Ground-state bootstrap of a loop of three Josephson junctions

Superconducting islands 1 and 2 and the ground, 0, are joined by the junctions 1–0 (area 0.5), 1–2 (area 0.5, flux phase π) and 2–0. A junction of the default area, 1, has capacitance C and Josephson energy 15, in units of e²/2C. A further capacitance C joins 1–0. H = 4nᵀc⁻¹n + V, where c is the capacitance matrix in units of C, nⱼ = −i ∂/∂φⱼ counts Cooper pairs, with no cut-off, and
  V = −7.5 cos φ₁ − 15 cos φ₂ + 7.5 cos(φ₁ − φ₂).
Bound the ground energy E₀ on both sides.

Bounds, including derived ones, are rounded outwards (lower ones down, upper ones up). Gaps and growth factors come from the printed numbers.

Here c = [2, −0.5; −0.5, 1.5], so the charging energy is (24n₁² + 16n₁n₂ + 32n₂²)/11. The ground state is invariant under (φ₁, φ₂) → (−φ₁, −φ₂). For an angle θ, write i[H, θ] = 2κm with [θ, m] = i, and V′ = i[m, V]. The stationarity of m sin tθ is the recursion 2κt⟨m cos tθ m⟩ = ⟨V′ sin tθ⟩ − ½κt³⟨cos tθ⟩. For instance, at t = 1:
  θ = φ₁: κ = 24/11, m = (3n₁ + n₂)/3, V′ = 7.5 sin φ₁ + 5 sin φ₂ − 5 sin(φ₁ − φ₂)
    ⟨m cos θ m⟩ = (165 − 48⟨cos φ₁⟩ − 110⟨cos φ₂⟩ − 165⟨cos 2φ₁⟩ − 110⟨cos(φ₁ + φ₂)⟩ + 110⟨cos(φ₁ − φ₂)⟩ + 110⟨cos(2φ₁ − φ₂)⟩)/192
  θ = φ₁ − φ₂: κ = 40/11, m = 0.4n₁ − 0.6n₂, V′ = 3 sin φ₁ − 9 sin φ₂ − 7.5 sin(φ₁ − φ₂)
    ⟨m cos θ m⟩ = (−165 + 198⟨cos φ₁⟩ + 66⟨cos φ₂⟩ − 80⟨cos(φ₁ − φ₂)⟩ − 66⟨cos(2φ₁ − φ₂)⟩ − 198⟨cos(φ₁ − 2φ₂)⟩ + 165⟨cos(2φ₁ − 2φ₂)⟩)/320
  θ = φ₂: κ = 32/11, m = 0.25n₁ + n₂, V′ = 1.875 sin φ₁ + 15 sin φ₂ + 5.625 sin(φ₁ − φ₂)
    ⟨m cos θ m⟩ = (1320 − 495⟨cos φ₁⟩ − 256⟨cos φ₂⟩ − 165⟨cos(φ₁ + φ₂)⟩ + 165⟨cos(φ₁ − φ₂)⟩ − 1320⟨cos 2φ₂⟩ + 495⟨cos(φ₁ − 2φ₂)⟩)/1024

For a real periodic F, H is the local energy ε = (H exp F)/exp F plus a positive form in the operators ∂ⱼ − ∂ⱼF. Take
  F = 0.76 cos φ₁ + 1.48 cos φ₂ − 0.66 cos(φ₁ − φ₂)
  ∂₁F = −0.76 sin φ₁ + 0.66 sin(φ₁ − φ₂)
  ∂₂F = −1.48 sin φ₂ − 0.66 sin(φ₁ − φ₂)
  ε = (−63362 − 51021 cos φ₁ − 137018 cos φ₂ + 8664 cos 2φ₁ + 11248 cos(φ₁ + φ₂) + 58877 cos(φ₁ − φ₂) + 43808 cos 2φ₂ − 10032 cos(2φ₁ − φ₂) − 29304 cos(φ₁ − 2φ₂) + 10890 cos(2φ₁ − 2φ₂))/13750
A sum of squares proves ε ≥ −12.29, so E₀ ≥ −12.29. With more harmonics,
  F = 0.82 cos φ₁ + 1.83 cos φ₂ + 0.02 cos(φ₁ + φ₂) − 0.72 cos(φ₁ − φ₂) − 0.08 cos 2φ₂ + 0.05 cos(φ₁ − 2φ₂)
  ε = (−181483 − 80534 cos φ₁ − 214612 cos φ₂ + 20460 cos 2φ₁ + 26700 cos(φ₁ + φ₂) + 91748 cos(φ₁ − φ₂) + 107248 cos 2φ₂ + 1312 cos(2φ₁ + φ₂) − 23736 cos(2φ₁ − φ₂) + 1036 cos(φ₁ + 2φ₂) − 61432 cos(φ₁ − 2φ₂) − 23304 cos 3φ₂ + 36 cos(2φ₁ + 2φ₂) + 26740 cos(2φ₁ − 2φ₂) − 320 cos(φ₁ + 3φ₂) + 19722 cos(φ₁ − 3φ₂) + 1024 cos 4φ₂ − 5760 cos(2φ₁ − 3φ₂) − 1120 cos(φ₁ − 4φ₂) + 375 cos(2φ₁ − 4φ₂))/27500
Now ε ≥ −12.05, so E₀ ≥ −12.05.

At level L, an operator O combines products of up to L of V's exponentials, and of up to L − 1 with one nⱼ. Every state has ⟨O†O⟩ ≥ 0, and the ground state is stationary and has ⟨O†[H, O]⟩ ≥ 0 too. The least and greatest ⟨H⟩ that they allow bound E₀, by exactly checked semidefinite duals. The gap is from the lower bound to the best trial energy, relative to the zero-point energy, E₀ − min V ≈ 5.40.

L | operators | lower, from ⟨O†O⟩ alone | lower | upper | gap | seconds
1 | 9 | −12.51 | −12.14 | none | 0.12 | 0.08
2 | 33 | −11.529 | −11.4884 | −10.05 | 0.0018 | 0.4
3 | 75 | −11.4852 | −11.47869 | −10.92 | 2.8×10⁻⁵ | 4
4 | 135 | −11.4804 | −11.4785412 | −11.03 | 8.5×10⁻⁷ | 37

Trial states give E₀ ≤ −10.91 (a product state) and E₀ ≤ −11.4785366 (all |nⱼ| ≤ 15). The bootstrap's upper bound can't pass about −11.23, the ground energy with n shifted by (0.5, 0.5), whose commutators are the same. With constraints left out at level 2:

restriction | lower | distance from the best trial energy grows by
no exponential multiplies an nⱼ | −11.576 | ×9.9
only multiples of one term's angle | −11.498 | ×2.0
⟨O†[H, O]⟩ ≥ 0 only at level 1, stationarity kept | −11.525 | ×4.7
no product of two exponentials | −11.553 | ×7.5
no new operator uses φ₁ | −11.544 | ×6.6

The constraints bound other means too. The last two columns are uncertified.

mean of | certified at level 2, with ⟨H⟩ ≤ the trial energy | an optimum of ⟨O†O⟩ ≥ 0 at level 1 | product state
cos φ₁ | [0.256, 0.349] | 0.31 | 0.41
cos(φ₁ − φ₂) | [−0.015, 0.066] | −0.12 | 0.21
cos φ₂ | [0.7724, 0.7809] | 0.74 | 0.79
n₁² | [0.120, 0.165] | 0.15 | 0.25
n₁n₂ | [0.004, 0.033] | −0.038 | 0 within 10⁻⁴
n₂² | [0.644, 0.676] | 0.56 | 0.66

O = −sin φ₁ + 0.3 sin φ₂ − 0.4 sin(φ₁ − φ₂) has zero mean, ⟨O[H, O]⟩ ≤ 1.839 and ⟨O²⟩ ≥ 1.147, so E₁ − E₀ ≤ 1.604 (diagonalization gives 1.405). With a flux phase of 0 on junction 1–2 instead, level 2 and a trial state put E₀ in [−21.2047, −21.2008], lower by at least 9.72. With a flux phase of π/2 on junction 1–2 instead, level 2 and a trial state put E₀ in [−18.2300, −18.2266], lower by at least 6.74. The harmonic approximation min V + ½Σω, with min V ≈ −16.875 and ω ≈ 3.83, 9.14, gives −10.39, which is provably too high.